A sum of squares for a Heisenberg magnet on a trigonal bipyramid

Site i has spin sᵢ and spin vector Sᵢ (ħ = 1). Enclose the lowest eigenvalue E₀ of
  (a) H = S₁·S₂ + S₁·S₃ + S₁·S₄ + S₁·S₅ + S₂·S₃ + S₂·S₄ + S₂·S₅ + S₃·S₄ + S₃·S₅, with all spins 1/2
  (b) H = 2S₁·S₂ + 2S₁·S₃ + S₁·S₄ + 2S₁·S₅ + 2S₂·S₃ + 2S₂·S₄ + 2S₂·S₅ + S₃·S₄ + 2S₃·S₅, with all spins 1/2
  (c) H = 2S₁·S₂ + 2S₁·S₃ + S₁·S₄ + 2S₁·S₅ + 2S₂·S₃ + S₂·S₄ + 2S₂·S₅ + S₃·S₄ + 2S₃·S₅, with all spins 1/2

Bounds are rounded outwards (lower ones down, upper ones up). Percentages come from the rounded numbers as printed.

(a) The aim is to write the energy as a constant plus squares A†A, whose means cannot be negative. Write [i j] for 4Sᵢ·Sⱼ. For spins ½, [i j]² = 3 − 2[i j] and [i j][j k] + [j k][i j] = 2[i k]. H is unchanged by the site permutations (1 2 3), (1 2) and (4 5). Average the ground state over the group that these generate, and write ≃ between operators that then have equal means. Let K = 4H ≃ 3[1 2] + 6[1 4], and take
  A₁ = 11 + [1 2] + [1 4] − 2[1 5] + 5[2 3] + 4[2 4] + [2 5] + 3[3 4] + 2[3 5]
    A₁² = 304 + 24[1 2] + 28[1 4] − 50[1 5] + 88[2 3] + 88[2 4] + 36[2 5] + 88[3 4] + 46[3 5] + 8[1 3] + 6[1 2][3 4] + 4[1 2][3 5] + 16[4 5] + 10[1 4][2 3] + 2[1 4][2 5] + 4[1 4][3 5] − 20[1 5][2 3] − 16[1 5][2 4] − 12[1 5][3 4] + 16[2 4][3 5] + 6[2 5][3 4] ≃ 304 + 120[1 2] + 236[1 4] + 16[4 5]
Let W = A₁², and compare it with the energy term by term:
operator | coefficient in W | in 40K
[1 2] | 120 | 120
[1 4] | 236 | 240
[4 5] | 16 | 0
1 | 304 | 0
So 40K ≃ W − 304 + 4[1 4] − 16[4 5]. As ⟨W⟩ ≥ 0 and each bracket is −3 or 1, 4E₀ ≥ (−304 − 12 − 16)/40 = −83/10 = −8.3.

For an upper bound, take the state with
  S₄ + S₅ (spin 1) and S₂ coupled to spin 1/2 up, with scalar product −1 and ⟨S₂ᶻ⟩ = −1/6, ⟨S₄ᶻ⟩ = ⟨S₅ᶻ⟩ = 1/3
  the singlet S₁·S₃ = −3/4
In a group of sites at its largest spin p, Sᵢ acts as sᵢ/p times the group's spin, and an inner bond gives sᵢsⱼ. The moments follow from a rule: if spins p and q are coupled to total spin S with Sᶻ = S, the first has the mean z component [S(S+1) + p(p+1) − q(q+1)]/(2S + 2). A bond between separate factors of the state gives ⟨Sᵢᶻ⟩⟨Sⱼᶻ⟩. This gives ⟨H⟩ = −3/4 − 1/2 − 1/2 = −7/4 = −1.75.

Hence −2.075 ≤ E₀ ≤ −1.75, a gap of 19% of the trial energy's depth below the spectrum's mean (at 0). Numerically (uncertified) E₀ ≈ −1.7500, so the lower bound has all of the slack.

(b) H is unchanged by the site permutation (1 3). Average the ground state over the group that this generates, and write ≃ between operators that then have equal means. Let K = 4H ≃ 4[1 2] + 2[1 3] + 2[1 4] + 4[1 5] + 2[2 4] + 2[2 5], and take
  A₁ = 3 + [1 2] + [2 3] + [2 4] + [2 5]
    A₁² = 21 + 4[1 2] + 4[2 3] + 4[2 4] + 4[2 5] + 2[1 3] + 2[1 4] + 2[1 5] + 2[3 4] + 2[3 5] + 2[4 5] ≃ 21 + 8[1 2] + 4[2 4] + 4[2 5] + 2[1 3] + 4[1 4] + 4[1 5] + 2[4 5]
  A₂ = 3 + [1 3] + [1 5] + [3 5]
    A₂² = 18 + 6[1 3] + 6[1 5] + 6[3 5] ≃ 18 + 6[1 3] + 12[1 5]
Let W = 3A₁² + A₂²:
operator | in W | in 6K
[1 2] | 3·8 = 24 | 24
[1 3] | 3·2 + 6 = 12 | 12
[1 4] | 3·4 = 12 | 12
[1 5] | 3·4 + 12 = 24 | 24
[2 4] | 3·4 = 12 | 12
[2 5] | 3·4 = 12 | 12
[4 5] | 3·2 = 6 | 0
1 | 3·21 + 18 = 81 | 0
So 6K ≃ W − 81 − 6[4 5]. Thus 4E₀ ≥ (−81 − 6)/6 = −29/2 = −14.5.

For an upper bound, take the state with
  S₄ + S₅ (spin 1) and S₂ coupled to spin 1/2 up, with scalar product −1 and ⟨S₂ᶻ⟩ = −1/6, ⟨S₄ᶻ⟩ = ⟨S₅ᶻ⟩ = 1/3
  the singlet S₁·S₃ = −3/4
This gives ⟨H⟩ = 2·(−3/4) + 2·(−1/2) + 2·(−1/2) = −7/2 = −3.5.

Hence −3.625 ≤ E₀ ≤ −3.5, a gap of 3.6% of the trial energy's depth below the spectrum's mean (at 0). Numerically E₀ ≈ −3.5000, so the lower bound has all of the slack.

(c) H is unchanged by the site permutations (1 2 3) and (1 2). Average the ground state over the group that these generate, and write ≃ between operators that then have equal means. Let K = 4H ≃ 6[1 2] + 3[1 4] + 6[1 5], and take
  A₁ = 5 + 2[1 5] + 2[2 5] + 2[3 5] + [4 5]
    A₁² = 64 + 12[1 5] + 12[2 5] + 12[3 5] + 8[4 5] + 8[1 2] + 8[1 3] + 4[1 4] + 8[2 3] + 4[2 4] + 4[3 4] ≃ 64 + 36[1 5] + 8[4 5] + 24[1 2] + 12[1 4]
  A₂ = 5 + 2[1 3] + 2[2 3] + [3 4] + 2[3 5]
    A₂² = 64 + 12[1 3] + 12[2 3] + 8[3 4] + 12[3 5] + 8[1 2] + 4[1 4] + 8[1 5] + 4[2 4] + 8[2 5] + 4[4 5] ≃ 64 + 32[1 2] + 16[1 4] + 28[1 5] + 4[4 5]
Let W = A₁² + 3A₂²:
operator | in W | in 20K
[1 2] | 24 + 3·32 = 120 | 120
[1 4] | 12 + 3·16 = 60 | 60
[1 5] | 36 + 3·28 = 120 | 120
[4 5] | 8 + 3·4 = 20 | 0
1 | 64 + 3·64 = 256 | 0
So 20K ≃ W − 256 − 20[4 5]. Thus 4E₀ ≥ (−256 − 20)/20 = −69/5 = −13.8.

For an upper bound, take 3a + b, where a = (1,2)(3,5), b = (1,2)(3,4) are products of singlets (↑↓ − ↓↑)/√2, with the free spin up. Between two of them, Sᵢ·Sⱼ is −3/4 or 3/4 times the overlap if their bonds link i to j in an odd or even number of steps, and otherwise 0. So
  ⟨a|H|a⟩ = (3/4)(−2 − 2) = −3
  ⟨a|b⟩ = 1/2, ⟨a|H|b⟩ = (3/8)(−2 − 1 − 2) = −15/8
  ⟨b|H|b⟩ = (3/4)(−2 − 1) = −9/4
and ⟨H⟩ = [9·(−3) + 6·(−15/8) − 9/4]/[9 + 6·(1/2) + 1] = −81/26 ≤ −3.1153.

Hence −3.45 ≤ E₀ ≤ −3.1153, a gap of 11% of the trial energy's depth below the spectrum's mean (at 0). Numerically E₀ ≈ −3.1160, so the lower bound has over 99% of the slack.